From DQG towards DQG+T1+T2, one inequality at a time: singlet o-benzyne (C₆H₄), (6e, 6o)

The model geometry, chosen for the singlet, is planar C2v, with these bond lengths in Å: C1–C2 1.27; C1–C6, C2–C3 1.36; C3–C4, C5–C6 1.41; C4–C5 1.39; C3–H1, C6–H4 1.08; C4–H2, C5–H3 1.08. Angles: C5–C4–C3 123°, H2–C4–C3 118°, H1–C3–C4 123°. H is the Coulomb Hamiltonian of 6 electrons in the 6 natural orbitals of a ¹A₁ CASSCF/cc-pVDZ solution, with 17 inner orbitals (10 a₁, 7 b₂) kept full. This finite model is defined by its integrals in double precision, and its lower bounds say nothing about the continuum.

Orbitals (C2v labels; main atomic weights):
1 (b₁): π(C–C); C1/C2 2p 45%, C3/C6 2p 31%
2 (b₁): π(C1–C2, C4–C5); C4/C5 2p 61%, C1/C2 2p 39%
3 (a₂): π(C–C); C3/C6 2p 68%, C4/C5 2p 16%
4 (b₁): π*(C–C); C3/C6 2p 68%, C1/C2 2p 16%
5 (a₂): π*(C1–C2, C4–C5); C4/C5 2p 61%, C1/C2 2p 38%
6 (a₂): π*(C–C); C1/C2 2p 47%, C3/C6 2p 30%

The determinant Φ with occupations |222000⟩ lies at −229.4010 hartree. E is H's lowest singlet eigenvalue, in millihartree (mEh) from there, and −E will be called the correlation energy. Starting from the DQG lower bound, how much does each short violated inequality of type T1 or T2 buy?

Energy bounds are rounded outwards (lower ones down, upper ones up). The gaps and percentages that follow come from the printed numbers.

⟨H⟩ is linear in the one- and two-electron density matrices (the moments), so its minimum under conditions that every state obeys is a lower bound, here certified in interval arithmetic. The minimizing moments are called the optimum. With annihilators a, occupations n = a†a and their total N, ⟨B†B⟩ ≥ 0 for any linear combination B of monomials aa (D), a†a† (Q) or a†a (G). For aaa (T1) or a†aa (T2), the three-electron terms cancel in ⟨B†B + BB†⟩ ≥ 0. The moments are spin-invariant, and obey the sum rules ⟨X(N − 6)⟩ = ⟨XS_z⟩ = 0 for X = 1 or a†a.

Full CI (92 ¹A₁ functions) gives a state Ψ with the leading weights |222000⟩ 0.894, |211110⟩ 0.027, |220200⟩ 0.025, |202020⟩ 0.018, |121101⟩ 0.012, |112011⟩ 0.010 and occupations 1.965, 1.915, 1.901, 0.101, 0.085, 0.032. Ψ proves E ≤ −72.069 and is numerically exact, so a lower bound's gap to that is its own slack. DQG gives E ≥ −83.55, a gap of 16% of the correlation energy, and DQG+T1+T2 gives E ≥ −72.524 (0.63%, in 0.4 s). Each step below finds a few monomials that expose a violation in the last optimum, imposes the condition on all their combinations (a small block of its matrix), and minimizes again. Progress is given as a share of the way from DQG to DQG+T1+T2. Moments are uncertified, and those of the DQG optimum include the occupations 1.955, 1.904, 1.893, 0.111, 0.094, 0.043.

Step 1. The optimum violates T2 on orbitals 2 [π(C1–C2, C4–C5)] and 4, 6 [π*(C–C)]. For B = a†₄↓a₆↑a₂↑ (braces are anticommutators), {B†, B} = n₂↑(1−n₄↓)n₆↑ + (1−n₂↑)n₄↓(1−n₆↑) = n₄↓ − n₂↑n₄↓ + n₂↑n₆↑ − n₄↓n₆↑ has the mean 0.007 in Ψ, but −0.005 in that optimum. Then E ≥ −83.41, up by 0.14, and 1.3% of the way.

Step 2. The optimum violates T2 on orbitals 1 [π(C–C)], 2 [π(C1–C2, C4–C5)] and 4 [π*(C–C)]. Take B₁ = a†₁↓a₄↑a₂↑ and B₂ = a†₂↓a₄↑a₁↑.
rounded mean of | Ψ | after step 1
{B₁†, B₁} = (1−n₁↓)n₂↑n₄↑ + n₁↓(1−n₂↑)(1−n₄↑) = n₁↓ − n₁↓n₂↑ − n₁↓n₄↑ + n₂↑n₄↑ | 0.024 | 0.025
{B₂†, B₂} = n₁↑(1−n₂↓)n₄↑ + (1−n₁↑)n₂↓(1−n₄↑) | 0.008 | −0.001
{B₁†, B₂} = −[n₄↑ + (1−n₄↑)]a†₂↑a†₂↓a₁↓a₁↑ = −a†₂↑a†₂↓a₁↓a₁↑ | −0.008 | −0.012
The last column's −0.001 for B₂ is already impossible, and the cross term makes it worse. For B = B₁ + 2B₂, ⟨B†B + BB†⟩ = 0.025 − 4×0.001 − 4×0.012 = −0.027, against 0.024 in Ψ. Then E ≥ −83.13, up by 0.28, and 3.8% of the way.

Step 3. The optimum violates T2 on orbitals 3 [π(C–C)], 5 [π*(C1–C2, C4–C5)] and 6 [π*(C–C)]. For B = a†₅↓a₆↑a₃↑, {B†, B} = n₃↑(1−n₅↓)n₆↑ + (1−n₃↑)n₅↓(1−n₆↑) = n₅↓ − n₃↑n₅↓ + n₃↑n₆↑ − n₅↓n₆↑ has the mean 0.007 in Ψ, but −0.004 in that optimum. Then E ≥ −83.06, up by 0.07, and 4.4% of the way.

Step 4. The optimum violates T2 on orbitals 1, 3 [π(C–C)] and 5 [π*(C1–C2, C4–C5)]. Take B₁ = a†₁↓a₅↑a₃↑ and B₂ = a†₃↓a₅↑a₁↑.
rounded mean of | Ψ | after step 3
{B₁†, B₁} = (1−n₁↓)n₃↑n₅↑ + n₁↓(1−n₃↑)(1−n₅↑) = n₁↓ − n₁↓n₃↑ − n₁↓n₅↑ + n₃↑n₅↑ | 0.030 | 0.032
{B₂†, B₂} = n₁↑(1−n₃↓)n₅↑ + (1−n₁↑)n₃↓(1−n₅↑) | 0.008 | 0.000
{B₁†, B₂} = −[n₅↑ + (1−n₅↑)]a†₃↑a†₃↓a₁↓a₁↑ = −a†₃↑a†₃↓a₁↓a₁↑ | −0.009 | −0.014
In the last column B₂ has a mean square of about zero, which by Cauchy–Schwarz leaves no room for such a cross term. For B = B₁ + 2B₂, ⟨B†B + BB†⟩ = 0.032 + 4×0.000 − 4×0.014 = −0.024, against 0.026 in Ψ. Then E ≥ −82.80, up by 0.26, and 6.8% of the way.

Step 5. The optimum violates T2 on orbitals 2 [π(C1–C2, C4–C5)] and 4, 6 [π*(C–C)]. Take B₁ = a†₆↓a₄↑a₂↑ and B₂ = a†₄↓a₆↑a₂↑.
rounded mean of | Ψ | after step 4
{B₁†, B₁} = n₂↑n₄↑(1−n₆↓) + (1−n₂↑)(1−n₄↑)n₆↓ = n₆↓ + n₂↑n₄↑ − n₂↑n₆↓ − n₄↑n₆↓ | 0.031 | 0.032
{B₂†, B₂} = n₂↑(1−n₄↓)n₆↑ + (1−n₂↑)n₄↓(1−n₆↑) | 0.007 | 0.000
{B₁†, B₂} = −[n₂↑ + (1−n₂↑)]a†₄↑a†₄↓a₆↓a₆↑ = −a†₄↑a†₄↓a₆↓a₆↑ | −0.007 | −0.013
In the last column B₂ has a mean square of about zero, which by Cauchy–Schwarz leaves no room for such a cross term. For B = B₁ + 2B₂, ⟨B†B + BB†⟩ = 0.032 + 4×0.000 − 4×0.013 = −0.020, against 0.031 in Ψ. Then E ≥ −82.66, up by 0.14, and 8.1% of the way.

Step 6. The optimum violates T2 on orbitals 2 [π(C1–C2, C4–C5)], 3 [π(C–C)], 4 [π*(C–C)] and 5 [π*(C1–C2, C4–C5)]. Take B₁ = a†₅↓a₅↑a₄↓ and B₂ = a†₃↓a₅↑a₂↓.
rounded mean of | Ψ | after step 5
{B₁†, B₁} = n₄↓n₅↑(1−n₅↓) + (1−n₄↓)(1−n₅↑)n₅↓ = n₅↓ + n₄↓n₅↑ − n₄↓n₅↓ − n₅↑n₅↓ | 0.0221 | 0.0197
{B₂†, B₂} = n₂↓(1−n₃↓)n₅↑ + (1−n₂↓)n₃↓(1−n₅↑) | 0.0062 | −0.0006
{B₁†, B₂} = [n₅↑ + (1−n₅↑)]a†₃↓a†₄↓a₅↓a₂↓ = a†₃↓a†₄↓a₅↓a₂↓ | 0.0058 | 0.0079
The last column's −0.0006 for B₂ is already impossible, and the cross term makes it worse. For B = B₁ − 2B₂, ⟨B†B + BB†⟩ = 0.0197 − 4×0.0006 − 4×0.0079 = −0.0143, against 0.0237 in Ψ. Then E ≥ −82.59, up by 0.07, and 8.7% of the way.

Step 7. The optimum violates T2 on orbitals 2 [π(C1–C2, C4–C5)], 3 [π(C–C)] and 4 [π*(C–C)]. Take B₁ = a†₃↑a₄↑a₂↑ and B₂ = a†₂↓a₄↑a₃↓.
rounded mean of | Ψ | after step 6
{B₁†, B₁} = n₂↑(1−n₃↑)n₄↑ + (1−n₂↑)n₃↑(1−n₄↑) = n₃↑ − n₂↑n₃↑ + n₂↑n₄↑ − n₃↑n₄↑ | 0.0534 | 0.0508
{B₂†, B₂} = (1−n₂↓)n₃↓n₄↑ + n₂↓(1−n₃↓)(1−n₄↑) | 0.0060 | 0.0004
{B₁†, B₂} = [n₄↑ + (1−n₄↑)]a†₂↑a†₂↓a₃↓a₃↑ = a†₂↑a†₂↓a₃↓a₃↑ | 0.0104 | 0.0119
In the last column the cross term's size exceeds the Cauchy–Schwarz limit √(0.0508×0.0004) = 0.0045. For B = B₁ − 3B₂, ⟨B†B + BB†⟩ = 0.0508 + 9×0.0004 − 6×0.0119 = −0.0170, against 0.0450 in Ψ. Then E ≥ −82.56, up by 0.03, and 9.0% of the way.

Step 8. The optimum violates T2 on orbitals 3 [π(C–C)], 5 [π*(C1–C2, C4–C5)] and 6 [π*(C–C)]. Take B₁ = a†₆↓a₅↑a₃↑ and B₂ = a†₅↓a₆↑a₃↑.
rounded mean of | Ψ | after step 7
{B₁†, B₁} = n₃↑n₅↑(1−n₆↓) + (1−n₃↑)(1−n₅↑)n₆↓ = n₆↓ + n₃↑n₅↑ − n₃↑n₆↓ − n₅↑n₆↓ | 0.0235 | 0.0206
{B₂†, B₂} = n₃↑(1−n₅↓)n₆↑ + (1−n₃↑)n₅↓(1−n₆↑) | 0.0071 | 0.0026
{B₁†, B₂} = −[n₃↑ + (1−n₃↑)]a†₅↑a†₅↓a₆↓a₆↑ = −a†₅↑a†₅↓a₆↓a₆↑ | −0.0066 | −0.0107
In the last column the cross term's size exceeds the Cauchy–Schwarz limit √(0.0206×0.0026) = 0.0073. For B = B₁ + 2B₂, ⟨B†B + BB†⟩ = 0.0206 + 4×0.0026 − 4×0.0107 = −0.0118, against 0.0255 in Ψ. Then E ≥ −82.52, up by 0.04, and 9.3% of the way.

Some later steps, taken in the same way:
step | type | the block's lowest eigenvalue | E ≥ | of the way | gap over −E
10 | T2 | −0.0029 | −81.69 | 17% | 13%
15 | T2 | −0.0023 | −81.19 | 21% | 13%
20 | T1 | −0.0021 | −80.83 | 25% | 12%
30 | T1 | −0.00080 | −79.77 | 34% | 11%
40 | T1 | −0.0013 | −79.29 | 39% | 10%

At step 10, withdrawing the block of step 1, 2, 3, 4, 5, 6, 7 or 8 would cost under 0.01, 0.02, under 0.01, 0.29, under 0.01, under 0.01, 0.02 or 0.01 mEh. After step 40, the whole matrices still have an eigenvalue of −0.0068 in T1 and −0.011 in T2.